12 repelling beads joined by 11 springs into a tree

Classical beads a to l move in three dimensions. Each of the springs ab, bc, cd, de, ef, eg, eh, ei, ej, ek, el has the energy r²/2, and each of the 66 pairs of beads adds 1/r, r being their distance. Springs can cross. Enclose the lowest energy E₀.

Bounds are rounded outwards (lower ones down, upper ones up), the best c down, and energies in other dimensions up. Unless stated otherwise, gaps come from the printed bounds, and shares of the gap are rounded so that they add up.

For any w > 0, 1/r ≥ m(w) − wr²/2 with m = (3/2)w^(1/3), and equality at w = 1/r³. Giving each pair a weight w leaves Σ m(w) plus a quadratic form in the positions, with the matrix Ω = L − L(w), where L is the springs' graph Laplacian and L(w) that of the weights. So Ω ⪰ 0 proves E₀ ≥ Σ m(w).

Equal weights. The degrees are 1, 2, 2, 2, 8, 1, 1, 1, 1, 1, 1, 1, and det(λ − L) = λ(λ − 1)⁷(λ⁴ − 15λ³ + 63λ² − 83λ + 12). Its lowest nonzero root, 0.16427, must cover the eigenvalue 12w of L(w), so w = 0.01368 (rounded down) and E₀ ≥ 23.67.

Paths. There are 11, 31, 9, 8, 7 pairs at graph distances D = 1, 2, 3, 4, 5. Try w = c/D³. By Cauchy–Schwarz a pair's r² is at most D times the sum of r² along a shortest path, so it loads each spring there by c/D², shared equally among such paths. The loads, divided by c, are
de: 1 + 8/4 + 8/9 + 8/16 + 7/25 = 4.6689
cd: 1 + 2/4 + 9/9 + 8/16 + 7/25 = 3.28
ef eg eh ei ej ek el: 1 + 7/4 + 1/9 + 1/16 + 1/25 = 2.9636
bc: 1 + 2/4 + 2/9 + 8/16 + 7/25 = 2.5022
ab: 1 + 1/4 + 1/9 + 1/16 + 7/25 = 1.7036
Loads up to 1 keep Ω ⪰ 0, so c ≈ 0.2142. The unrounded c gives m ≈ 0.8975, 0.4487, 0.2992, 0.2244, 0.1795 and E₀ ≥ 29.52. Testing Ω directly allows c = 0.3252, for 33.93.

Free weights. E is convex in the Gram matrix of the beads, so its minimum in 11 dimensions is easy to find, and its unrounded distances give the best w, here rounded down.
pairs | D | r | w | m | r in 3D
ab | 1 | 1.156 | 0.646 | 1.2967 | 1.16
bc | 1 | 1.351 | 0.405 | 1.1098 | 1.35
cd | 1 | 1.536 | 0.275 | 0.9754 | 1.55
de | 1 | 1.981 | 0.128 | 0.7560 | 2.04
ef eg eh ei ej ek el | 1 | 1.497 | 0.298 | 1.0019 | 1.47–1.56
ac | 2 | 2.507 | 0.0634 | 0.5981 | 2.51
bd | 2 | 2.887 | 0.0415 | 0.5193 | 2.90
ce | 2 | 3.517 | 0.0229 | 0.4260 | 3.59
df dg dh di dj dk dl | 2 | 2.727 | 0.0493 | 0.5500 | 2.20–3.44
fg fh fi fj fk fl gh gi gj gk gl hi hj hk hl ij ik il jk jl kl | 2 | 2.234 | 0.0897 | 0.6715 | 1.73–2.86
ad | 3 | 4.043 | 0.0151 | 0.3708 | 4.06
be | 3 | 4.868 | 0.00866 | 0.3080 | 4.94
cf cg ch ci cj ck cl | 3 | 4.107 | 0.0144 | 0.3649 | 3.53–4.95
ae | 4 | 6.024 | 0.00457 | 0.2489 | 6.10
bf bg bh bi bj bk bl | 4 | 5.390 | 0.00638 | 0.2782 | 4.80–6.29
af ag ah ai aj ak al | 5 | 6.511 | 0.00362 | 0.2303 | 5.91–7.44
Ω has the diagonal 0.246, 0.854, 1.133, 1.195, 5.75, 0.09, 0.09, 0.09, 0.09, 0.09, 0.09, 0.09, and exact elimination finds only the positive pivots 0.246, 0.344, 0.379, 0.115, 0.152, 0.0003, 0.0003, 0.0003, 0.0003, 0.0003, 0.0002. So E₀ ≥ 37.68. Weights of 14 digits (0.01 s) give 37.69, and with the best of 150 descents in 3D,
37.69 ≤ E₀ ≤ 38.53.

Relative to the upper bound, the gap is 39% with equal weights, 23% with paths, 12% with the best c and 2.2% with free weights. The relaxed optimum spans 7 dimensions (numerically), with Σx² = 60.3, 2.49, 2.49, 2.49, 2.49, 2.49, 2.49 along its principal axes. The trial has Σx² = 65.0, 6.24, 5.86. Of the gap, from unrounded values, 0.1% is the quadratic form Ω, and the tangents lose 99.9%, led by the rows of fg (73.3%), df (15.4%) and cf (5.9%). The best energies found in 1D (48.33) and in 2D (40.25) obey the same bound.